Lower bounds from smaller clusters, for charges (+6, −1, −2, −3) of masses (5, 2, 1, 1)

Four point charges move in continuous three-dimensional space, with H = Σ pᵢ²/2mᵢ + Σᵢ<ⱼ qᵢqⱼ/rᵢⱼ and ħ = 1. Particles 1 to 4 have charges +6, −1, −2, −3 and masses 5, 2, 1, 1. E is the bottom of the spectrum, at zero total momentum. Labels such as 12 name groups of particles. Bound E by splitting H.

Bounds are rounded outwards (lower ones down, upper ones up). Gaps, and percentages of them, come from the printed numbers.

If H is split into pieces, E is at least the sum of their ground energies. An attraction −g/r with kinetic energy νk²/2, where the momentum k is conjugate to the separation, has the ground energy −g²/(2ν). An isolated pair has ν = 1/mᵢ + 1/mⱼ:
attracting pairs | g | ν | energy alone
12 | 6 | 0.7 | −180/7
13 | 12 | 1.2 | −60
14 | 18 | 1.2 | −135

Drop the repulsions (23, 24, 34) and divide each particle's kinetic energy equally among its attractions. Rounded down, the pairs get ν₁₂ = 17/30; ν₁₃ = ν₁₄ = 16/15, so E ≥ −½[36/(17/30) + 144/(16/15) + 324/(16/15)] ≥ −251.14. Better, particle 1 gives all to 14. Then ν₁₂ = 0.5; ν₁₃ = 1; ν₁₄ = 1.2, and E ≥ −½[36/0.5 + 144/1 + 324/1.2] = −243.00.

At zero total momentum p₁ can be eliminated, and any combination Σcₙpₙ with cⱼ − cᵢ = 1 (and c₁ = 0) is conjugate to the separation of i and j. A semidefinite program picks
k₁₂ = p₂ + 0.084p₃ + 0.048p₄, ν₁₂ = 0.664
k₁₃ = 0.107p₂ + p₃ + 0.052p₄, ν₁₃ = 1.179
k₁₄ = 0.135p₂ + 0.114p₃ + p₄, ν₁₄ = 1.194
To three decimals, Σνk² is 0.699p₂² + 1.199p₃² + 1.199p₄² + 0.401p₂·p₃ + 0.399p₂·p₄ + 0.4p₃·p₄, and twice the kinetic energy is 0.7p₂² + 1.2p₃² + 1.2p₄² + 0.4p₂·p₃ + 0.4p₂·p₄ + 0.4p₃·p₄. Unrounded, the latter minus the former is positive semidefinite. So E ≥ −½[36/0.664 + 144/1.179 + 324/1.194] ≥ −223.86.

A triple can also keep part of a repulsion. Each takes a positive part of the kinetic form, which fixes its three ν (rounded here, with their shares of the isolated values; the rest of each is spent in triples that lack that pair). Its energy is at least inf (hφ)/φ for its Hamiltonian h and any φ > 0 (Barta). Here log φ is a polynomial of 255 terms in compactified distances, and Bernstein expansions verify the infimum. With optimized shares:
123: potential −2.34/r₁₂ − 2.4/r₁₃ + 2/r₂₃, with ν₁₂ = 0.3332 (48%), ν₁₃ = 0.3005 (25%), ν₂₃ = 0.3872 (26%). Its pair 13 alone would have −9.584, and the triple is above −10.404.
124: potential −3.66/r₁₂ − 4.68/r₁₄ + 3/r₂₄, with ν₁₂ = 0.3544 (51%), ν₁₄ = 0.3161 (26%), ν₂₄ = 0.4643 (31%). Its pair 14 alone would have −34.64, and the triple is above −36.043.
134: potential −9.6/r₁₃ − 13.32/r₁₄ + 6/r₃₄, with ν₁₃ = 0.8991 (75%), ν₁₄ = 0.8839 (74%), ν₃₄ = 1.4055 (70%). Its pair 14 alone would have −100.4, and the triple is above −112.452.
So E ≥ −10.404 − 36.043 − 112.452 ≥ −158.90.

From above, 200 correlated Gaussians give E ≤ −157.70, in ball arithmetic. Relative to that energy:
pieces | E ≥ | gap | seconds
pairs, equal shares | −251.14 | 59% | –
pairs, tuned shares | −243.00 | 54% | –
pairs, mixed momenta | −223.86 | 42% | 0.03
triples | −158.90 | 0.76% | 44
Thus −158.90 ≤ E ≤ −157.70, from the row for triples. Triples close 98% of the gap that pairs leave.

The rest is uncertified. The triples' own trial energies add up to −158.44, so up to about 38% of their gap comes from bounding them, and the rest from the splitting. With the repulsions dropped, the best triples would give about −223. In the Gaussian state the repulsion is 5.46 (23), 10.1 (24) and 31.8 (34), or 72% of the pairs' gap of 66.16. Each triple's mean in that state exceeds its bound. The last column is the loss, relative to |E|, of the best splitting without that triple and its copies.
triple | mean | excess, over all copies | loss without it
123 | −10.087 | 0.317 | 4.2%
124 | −35.648 | 0.395 | 9.8%
134 | −111.974 | 0.478 | 25%

The relaxations' optimal ⟨1/r⟩, beside the Gaussian state's:
pairs | coupling | pairs' optimum | triples' optimum | Gaussians
12 | −6 | 9.04 | 4.1 | 3.82
13 | −12 | 10.2 | 6.8 | 6.78
14 | −18 | 15.1 | 14 | 14.4
23 | +2 | dropped | 2.7 | 2.73
24 | +3 | dropped | 3.5 | 3.38
34 | +6 | dropped | 5.2 | 5.30